Ground-state bootstrap of coupled anharmonic modes

On the whole of ℝ², with ħ = 1, H = ½(p_x² + p_y²) + V and
  V = −x² + x⁴ + 0.5y⁴ − 0.1x²y + 2xy² − 0.5y.
Bound the ground energy E₀ on both sides.

Bounds, including derived ones, are rounded outwards (lower ones down, upper ones up). Widths, growth factors and percentages come from the printed numbers, and keep two significant digits.

The partial derivatives of V are
  V_x = 4x³ − 0.2xy + 2y² − 2x
  V_y = 2y³ − 0.1x² + 4xy − 0.5
Stationarity, ⟨[H, O]⟩ = 0, gives
  O = xp_x: ⟨p_x²⟩ = 4⟨x⁴⟩ − 0.2⟨x²y⟩ + 2⟨xy²⟩ − 2⟨x²⟩
  O = yp_y: ⟨p_y²⟩ = 2⟨y⁴⟩ − 0.1⟨x²y⟩ + 4⟨xy²⟩ − 0.5⟨y⟩
  O = p_x: 4⟨x³⟩ − 0.2⟨xy⟩ + 2⟨y²⟩ − 2⟨x⟩ = 0
  O = p_y: 2⟨y³⟩ − 0.1⟨x²⟩ + 4⟨xy⟩ − 0.5 = 0
So E₀ = ⟨ε⟩, with ε = 3x⁴ + 1.5y⁴ − 0.25x²y + 5xy² − 2x² − 0.75y.

Every state has ⟨O†O⟩ ≥ 0, and the ground state also has ⟨O†[H, O]⟩ ≥ 0, as O cannot lower its energy. For O = ∂_x + W, with a polynomial W, these are ⟨P⟩ ≥ 0 and ⟨N⟩ ≥ 0, where
  P = xV_x + W² − W_x, N = ½V_xx − 2WV_x + 0.5|∇W|², and likewise in the other variables.

From below:
  O = ∂_x + 0.73 + 0.51x + 0.05y − 1.2x² − 0.01xy + 0.57y²: P₁ = 5.44x⁴ + 0.024x³y − 1.3679x²y² − 0.0114xy³ + 0.3249y⁴ − 1.224x³ − 0.3302x²y + 2.5804xy² + 0.057y³ − 3.4919x² + 0.0364xy + 0.8347y² + 3.1446x + 0.083y + 0.0229
  O = ∂_y − 0.92 + 0.82x + 0.64y + 0.41x² + 0.47xy + 0.57y²: P₂ = 0.1681x⁴ + 0.3854x³y + 0.6883x²y² + 0.5358xy³ + 2.3249y⁴ + 0.6724x³ + 1.1956x²y + 5.5364xy² + 0.7296y³ − 0.082x² + 0.1848xy − 0.6392y² − 1.9788x − 2.8176y + 0.2064
  ε − 0.5P₁ − 0.5P₂ = 0.19595x⁴ − 0.2047x³y + 0.3398x²y² − 0.2622xy³ + 0.1751y⁴ + 0.2758x³ − 0.6827x²y + 0.9416xy² − 0.3933y³ − 0.21305x² − 0.1106xy − 0.09775y² − 0.5829x + 0.6173y − 0.11465
This equals −0.68 + vᵀGv, where the positive pivots of G's Gaussian elimination show that it is a sum of squares:
  v = (y², xy, x², y, x, 1), G = [0.1751, −0.1311, 0.0646, −0.19665, 0.198, −0.238; −0.1311, 0.2106, −0.10235, 0.2728, −0.198, 0.215; 0.0646, −0.10235, 0.19595, −0.14335, 0.1379, −0.257; −0.19665, 0.2728, −0.14335, 0.37825, −0.2703, 0.30865; 0.198, −0.198, 0.1379, −0.2703, 0.30095, −0.29145; −0.238, 0.215, −0.257, 0.30865, −0.29145, 0.56535], pivots ≈ 0.18, 0.11, 0.15, 0.016, 0.037, 0.015
Hence E₀ ≥ −0.68.

From above:
  O = ∂_x + 3.1x − 0.1y: N₃ = −24.8x⁴ + 0.8x³y + 1.24x²y − 12.44xy² + 0.4y³ + 18.4x² − 0.4xy − 0.1y + 3.81
  O = ∂_y − 0.1x + 2.5y: N₄ = 0.4xy³ − 10y⁴ − 0.02x³ + 1.3x²y − 20xy² + 3y² + 1.9x + 2.5y + 3.13
  −ε − 0.14N₃ − 0.17N₄ + 0.1V_x − 0.02V_y = 0.472x⁴ − 0.112x³y − 0.068xy³ + 0.2y⁴ + 0.4034x³ − 0.1446x²y + 0.1416xy² − 0.096y³ − 0.574x² − 0.044xy − 0.31y² − 0.523x + 0.339y − 1.0555
This equals −1.74 + vᵀGv:
  v = (y², xy, x², y, x, 1), G = [0.2, −0.034, −0.03, −0.048, 0.054, −0.2; −0.034, 0.06, −0.056, 0.0168, 0.008, 0.063; −0.03, −0.056, 0.472, −0.0803, 0.2017, −0.38; −0.048, 0.0168, −0.0803, 0.09, −0.085, 0.1695; 0.054, 0.008, 0.2017, −0.085, 0.186, −0.2615; −0.2, 0.063, −0.38, 0.1695, −0.2615, 0.6845], pivots ≈ 0.20, 0.054, 0.40, 0.062, 0.020, 0.059
Hence E₀ ≤ 1.74.

Give weight 1 to x and y and weight 2 to each momentum. Both conditions, for all O up to a total weight, and stationarity, for products of two such O, form a semidefinite program in the moments. Its least and greatest ⟨H⟩ bound E₀, and its duals are checked exactly. The width between the bounds is relative to the zero-point energy, E₀ − min V ≈ 3.25.

constraints | free moments | lower | upper | width | seconds
⟨V⟩ with position moments only | 14 | −3.3143 | none | — | 0.02
weight 2, without ⟨O†[H, O]⟩ ≥ 0 | 11 | −0.52 | none | — | 0.03
weight 2 (8 operators) | 17 | −0.52 | 1.47 | 0.61 | 0.04
weight 3 (16 operators) | 35 | −0.103 | 0.64 | 0.23 | 0.1
weight 4 (30 operators) | 52 | −0.06495 | −0.026 | 0.012 | 0.5
weight 5 (50 operators) | 85 | −0.0643170 | −0.06411 | 6.4×10⁻⁵ | 2
weight 6 (80 operators) | 115 | −0.06431208 | −0.06431130 | 2.4×10⁻⁷ | 12

Trial states give E₀ ≤ 0.13 (Hartree product) and E₀ ≤ −0.06431200 (44 oscillator states a variable). The bootstrap's upper bound passes the first at weight 4.

With constraints left out at weight 5, each bound's distance from the opposite end of the best interval, [−0.06431208, −0.06431200], grows by the factor in brackets:

restriction | lower | upper
momenta appear in no product | −0.0716 (×1500) | 1.11 (×5800)
no product of two momenta | −0.06450 (×38) | −0.036 (×140)
⟨O†[H, O]⟩ ≥ 0 only to weight 4, stationarity kept | −0.06495 (×130) | −0.026 (×190)
⟨O†O⟩ only to weight 4 | −0.06446 (×30) | −0.0605 (×19)
no O of weight 5 acts on y | −0.06451 (×40) | −0.052 (×61)

The same constraints bound other means. The further columns are uncertified.

mean of | certified at weight 5 | a loose optimum at weight 2, without ⟨O†[H, O]⟩ ≥ 0 | Hartree product state
x | [−0.94883, −0.94856] | −0.49 | −1.02
y | [1.21187, 1.21224] | 0.53 | 1.29
x² | [1.12661, 1.12697] | 1.12 | 1.19
y² | [1.79215, 1.79278] | 1.47 | 1.88
xy | [−1.25962, −1.25909] | −0.70 | −1.31
x⁴ | [1.97912, 1.97990] | 1.63 | 2.05
p_x² | [1.49732, 1.49796] | 0.88 | 1.67

The covariance of x and y is in [−0.1101, −0.1088], so they are anticorrelated. A Gaussian with variances 0.14 and 0.18, centred at (−1, 1.3), gives E₀ ≤ 0.198, above the best upper bound by 8.1% of the zero-point energy. The harmonic approximation min V + ½Σω, with min V ≈ −3.314 and ω ≈ 2.64, 4.70, gives 0.356, which is provably too high.